Bounds on the addition energy of a seven-site cluster with 11 bonds in the Hubbard model

The seven sites have one orbital each, and the 11 bonds are 1–2–3–4–5–6, 1–4, 1–7, 2–5, 3–5, 3–6 and 3–7. The Hamiltonian is H = −t Σ hᵢⱼ + U Σ nᵢ↑nᵢ↓, where hᵢⱼ = Σσ (c†ᵢσ cⱼσ + h.c.) hops along a bond. Here t = 1 and U = 4, so energies are in units of t.

E(N) is the lowest energy of this finite lattice model with N electrons and any spin. We bound Δ = E(5) + E(3) − 2E(4).

Bounds are rounded outwards (lower ones down, upper ones up). Differences and percentages come from the printed numbers.

The one-electron levels are −3.3777, −1.0759, −0.2285, 0, 0.6768, 1.3310 and 2.6742, so four free electrons close a shell below a gap of 0.8474. Site by site, the frontier orbitals are (0.63, 0.11, −0.15, 0.11, −0.36, −0.47, 0.45) at −1.0759 and (0.16, 0.35, −0.31, 0.35, 0.23, −0.34, −0.67) at −0.2285.

energy | N = 3 | N = 4 | N = 5 | second difference
free electrons | −7.8313 | −8.9072 | −9.1357 | 0.8474
least interaction energy | 0 | 0 | 0 | 0
best determinant found (upper bounds) | −6.767 | −6.718 | −6.251 | 0.418
numerical eigenvector (upper bounds) | −7.061 | −7.288 | −6.872 | 0.643

The numerical eigenvectors have spins 1/2, 0 and 1/2. To prove Δ > 0, lower bounds on E(3) and E(5) must add up to more than 2×(−7.288) = −14.576. For each N we minimize ⟨H⟩ over moments for which ⟨A†B⟩ is a positive semidefinite matrix and ⟨A†(Σnᵢ − N)⟩ = 0, averaging over the symmetry (2↔4), and verify the dual solution in interval arithmetic. For N = 3 and 5 every multiplet has a member with total Sᶻ = ½, so that is fixed too. Operators that lead to an impossible sector are set to annihilate the state. Rung 0 draws A and B from 1, cᵢσ, nᵢ, nᵢ↑nᵢ↓, cᵢ↑cᵢ↓ and the spins Sᵢ, and each later rung adds a family, all together with adjoints, spin-rotated images and i ↔ j.

rung | added | most moments | seconds | E(3) ≥ | E(4) ≥ | E(5) ≥ | Δ ≥ | Δ ≤
0 | – | 223 | 0.2 | −7.832 | −8.908 | −9.136 | −2.392 | 3.883
1 | nᵢ↓cᵢ↑ on the 7 sites | 317 | 0.3 | −7.206 | −7.816 | −7.586 | −0.216 | 1.699
2 | Sᶻᵢcⱼ↑ + S⁻ᵢcⱼ↓ on the 11 bonds | 857 | 1.8 | −7.117 | −7.447 | −7.182 | 0.277 | 0.961
3 | Sᶻᵢcₖ↑ + S⁻ᵢcₖ↓ on the 9 pairs i, k two bonds apart | 1579 | 5.9 | −7.085 | −7.367 | −7.052 | 0.439 | 0.801
4 | c†ᵢσ cⱼσ′ and cᵢσ cⱼσ′ on the 11 bonds | 2041 | 11 | −7.072 | −7.357 | −7.045 | 0.459 | 0.781
5 | c†ⱼ↓cᵢ↑cᵢ↓ on the 11 bonds | 2886 | 21 | −7.066 | −7.338 | −7.020 | 0.490 | 0.743
6 | nᵢcⱼ↑ on the 11 bonds | 3980 | 56 | −7.063 | −7.320 | −6.998 | 0.515 | 0.707

Rung 2 is the first to prove Δ > 0. By the last, four electrons are favoured over both 3 and 5 for every chemical potential between −7.288 + 7.063 = −0.225 and −6.998 + 7.288 = 0.290. Rung 3 shows that the determinants' 0.418 is too low. The last brackets on the three energies are 0.002, 0.032 and 0.126 wide, which makes that on Δ 0.192 wide, or 30% of the trial states' |Δ|.

Rung 5 gives these bounds when it is told less about the sector.

rung 5 with | E(3) ≥ | E(4) ≥ | E(5) ≥ | Δ ≥ | Δ ≤
no condition on Sᶻ | −7.086 | −7.338 | −7.044 | 0.446 | 0.743
only ⟨Σnᵢ⟩ = N | −7.091 | −7.343 | −7.047 | 0.438 | 0.753

These are some of the last rung's uncertified moments, with the symmetry-averaged trial states' in brackets.

moment | N = 3 | N = 4 | N = 5
⟨n₁⟩ | 0.538 (0.538) | 0.717 (0.729) | 0.765 (0.753)
⟨n₂⟩ | 0.318 (0.318) | 0.374 (0.362) | 0.700 (0.792)
⟨n₃⟩ | 0.524 (0.524) | 0.563 (0.558) | 0.625 (0.603)
⟨n₅⟩ | 0.526 (0.526) | 0.633 (0.645) | 0.659 (0.675)
⟨n₆⟩ | 0.422 (0.423) | 0.646 (0.650) | 0.723 (0.661)
⟨n₇⟩ | 0.354 (0.354) | 0.693 (0.693) | 0.827 (0.724)
Σ⟨nᵢ↑nᵢ↓⟩ | 0.127 (0.127) | 0.217 (0.235) | 0.270 (0.301)

Around other electron numbers, rung 4 gives:

N | E(N) ≥ | E(N) ≤ | Δ ≥ | trial Δ | Δ ≤
2 | −6.276 | −6.275 | – | – | –
3 | −7.072 | −7.061 | 0.489 | 0.559 | 0.581
4 | −7.357 | −7.288 | 0.459 | 0.643 | 0.781
5 | −7.045 | −6.872 | 0.046 | 0.284 | 0.630
6 | −6.341 | −6.172 | 0.584 | 0.922 | 1.260
7 | −4.715 | −4.550 | 0.801 | 1.259 | 1.589
8 | −1.958 | −1.669 | – | – | –